A lower bound worked in full for the cyclobutenyl radical (C₄H₅) with C4–H4 at 2.2 Å, (3e, 3o)

The model geometry is C2v, with these bond lengths in Å: C1–C2, C2–C3 1.39; C1–C4, C3–C4 1.52; C1–H1, C3–H3 1.07; C2–H2 1.08; C4–H4, C4–H5 1.09. Angles: C3–C4–C1 84°, H4–C4–C1 116°, H1–C1–C4 133°. Dihedrals: C3–C4–C1–C2 0°, H4–C4–C1–C2 about 116°, H1–C1–C4–C3 180°, H2–C2–C1–C4 180°. From there C4–H4 is set to 2.2 Å, the pieces moving rigidly. H is the Coulomb Hamiltonian of 3 electrons in the 3 natural orbitals of a ²A″ CASSCF/6-31G solution, with 13 inner orbitals (9 a′, 4 a″) kept full.

Orbitals (Cs labels; main atomic weights):
1 (a′): σ(C4–H4); H4 1s 52%, C4 2p 37%
2 (a″): nonbonding; C1/C3 2p 98%
3 (a′): σ*(C4–H4); H4 1s 47%, C4 2p 39%

With E_pq = Σ_σ a†_pσ a_qσ, and leaving out the constant energy of the nuclei and inner orbitals, H = Σ h_pq E_pq + ½ Σ (pq|rs)(E_pq E_rs − δ_qr E_ps). The integrals below, rounded to whole millihartrees (mEh), define this finite model, whose lower bounds say nothing about the continuum. Those not related to them by permutation symmetry are zero.
h₁₁ = −986, h₂₂ = −724, h₃₃ = −840, h₁₃ = −16
(11|11) = 431, (22|22) = 395, (33|33) = 450, (11|22) = 217, (11|33) = 432, (22|33) = 226
(12|12) = 1, (13|13) = 169, (23|23) = 2
(11|13) = −32, (12|23) = 1, (13|22) = 58, (13|33) = −18

Enclose its lowest doublet energy E by a trial state and a certificate short enough to check.

Energy bounds are rounded outwards (lower ones down, upper ones up), and floors on eigenvalues and the certificate's constant are rounded down. Gaps come from the printed energies.

The determinant Φ with occupations |210⟩ has E₀ = 2h₁₁ + h₂₂ + (11|11) + 2(11|22) − (12|12) = −1832. These orthogonal functions have its spin:
E₃₁²Φ/2, with coupling to Φ (13|13) = 169, lies −2h₁₁ + 2h₃₃ − (11|11) + (33|33) − 2(11|22) + 2(22|33) + (12|12) − (23|23) = 328 above it
On Φ and these, H − E₀ has the lower triangle [0; 169, 328]. The coefficients 1, −0.42 give E ≤ −1832 − 84.1008/1.1764 ≤ −1903.48. Full CI, which is numerically exact, gives E ≤ −1903.536, so the correlation energy E₀ − E is 71.536 mEh.

On 3 electrons, H is a sum over pairs of K = (h + h′)/2 + v, where h and h′ act on the pair's two electrons and v is their repulsion. A doublet has on average 1.5 singlet and 1.5 triplet pairs. Each costs at least K's lowest eigenvalue for its spin (the D condition). The normalized pair 11 has 2×(−986)/2 + 431 = −555.0, and 12 has (−986 − 724)/2 + 217 ± 1. Here are K's blocks, as rounded lower triangles, each with a floor on its eigenvalues that was proved by exact elimination.
Singlet 11, 13, 22, 33: [−555.0; −56.6, −312.0; 1.0, 1.4, −329.0; 169.0, −36.8, 2.0, −390.0] ≥ −663.0
Singlet 12, 23: [−637.0; 51.0, −554.0] ≥ −661.3
Triplet 12, 23: [−639.0; −49.0, −558.0] ≥ −662.1
Triplet 13: −650.0
So E ≥ −1.5×663.0 − 1.5×662.1 ≥ −1987.7, a gap of 118% of the correlation energy.

Holes give the Q condition. The full shell has the Fock elements F₁₁ = −986 + 431 + 2×217 − 1 + 2×432 − 169 = 573, F₂₂ = −724 + 395 + 2×217 − 1 + 2×226 − 2 = 554, F₃₃ = −840 + 450 + 2×432 − 169 + 2×226 − 2 = 755 and F₁₃ = 49, and the energy tr(h + F) = −668. Its 3 holes have −F for h and the same repulsion, and form 1.5 singlet and 1.5 triplet pairs.
Singlet 11, 13, 22, 33: [−142.0; −79.9, −63.0; 1.0, 1.4, −159.0; 169.0, −60.1, 2.0, −305.0] ≥ −411.4
Singlet 12, 23: [−345.5; 34.5, −426.5] ≥ −439.3
Triplet 12, 23: [−347.5; −32.5, −430.5] ≥ −441.8
Triplet 13: −401.0
So E ≥ −668 − 1.5×439.3 − 1.5×441.8 ≥ −1989.7, a gap of 120%.

Subtracting squares first does better. Let γ_pq = ⟨E_pq⟩ and Γ_pq,rs = Σ_στ ⟨a†_pσ a†_qτ a_sτ a_rσ⟩ = Γ_qp,sr = Γ_rs,pq in a real state, so that ⟨H⟩ = Σ h_pq γ_pq + ½ Σ (pr|qs) Γ_pq,rs. ‖B‖² is ⟨B†B⟩ summed over any spin components, and P†_pq = a†_p↑a†_q↓ + a†_q↑a†_p↓ (one term if p = q).
s₁ = ‖P†₁₁ − 0.5P†₁₃ + 0.42P†₃₃‖² = 1.6764 − 1.25γ₁₁ − 0.4264γ₃₃ + 1.42γ₁₃ + 0.5Γ₁₁,₁₁ + 0.25Γ₁₃,₁₃ + 0.25Γ₁₃,₃₁ + 0.0882Γ₃₃,₃₃ − Γ₁₁,₁₃ + 0.42Γ₁₁,₃₃ − 0.42Γ₁₃,₃₃
s₂ = ‖P†₁₃ + 0.42P†₁₁ + 0.18P†₃₃‖² = 2.2088 − 1.1764γ₁₁ − 1.0324γ₃₃ − 1.2γ₁₃ + 0.0882Γ₁₁,₁₁ + Γ₁₃,₁₃ + Γ₁₃,₃₁ + 0.0162Γ₃₃,₃₃ + 0.84Γ₁₁,₁₃ + 0.0756Γ₁₁,₃₃ + 0.36Γ₁₃,₃₃

In ⟨H⟩ − 186.6s₁ − 57.4s₂, these coefficients change:
constant: −1.6764×186.6 − 2.2088×57.4 ≥ −439.61
γ₁₁: −986 + 1.25×186.6 + 1.1764×57.4 ≈ −685.22
γ₃₃: −840 + 0.4264×186.6 + 1.0324×57.4 ≈ −701.17
γ₁₃: −32 − 1.42×186.6 + 1.2×57.4 ≈ −228.09
Γ₁₁,₁₁: 215.5 − 0.5×186.6 − 0.0882×57.4 ≈ 117.14
Γ₁₃,₁₃: 432 − 0.25×186.6 − 57.4 = 327.95
Γ₁₃,₃₁: 169 − 0.25×186.6 − 57.4 = 64.95
Γ₃₃,₃₃: 225 − 0.0882×186.6 − 0.0162×57.4 ≈ 207.61
Γ₁₁,₁₃: −64 + 186.6 − 0.84×57.4 ≈ 74.38
Γ₁₁,₃₃: 169 − 0.42×186.6 − 0.0756×57.4 ≈ 86.29
Γ₁₃,₃₃: −36 + 0.42×186.6 − 0.36×57.4 ≈ 21.71
Sharing each, unrounded, among its equal moments gives new integrals, and a new K.
Singlet 11, 13, 22, 33: [−450.95; −28.05, −300.30; 1.00, 1.41, −329.00; 86.29, −65.29, 2.00, −285.95] ≥ −487.84
Singlet 12, 23: [−486.61; 1.98, −484.59] ≥ −487.83
Triplet 12, 23: [−488.61; 0.02, −488.59] ≥ −488.63
Triplet 13: at least −430.20
So E ≥ −439.61 − 1.5×487.84 − 1.5×488.63 ≥ −1904.32, a gap of 1.1%, and with the short trial state −1904.32 ≤ E ≤ −1903.48.

What each square buys, with the weights optimized afresh each time:
square | E ≥ with those up to it | E ≥ with all but it
s₁ | −1924.6 | −1987.6
s₂ | −1904.3 | −1924.6

A semidefinite program over all squares of aa, a†a† and a†a (DQG) certifies −1903.585 (a gap of 0.068%, in 0.04 s). Adding T1 and T2′, the sums of two squares of cubic operators whose three-electron terms cancel, gives −1903.537 (exact but for rounding).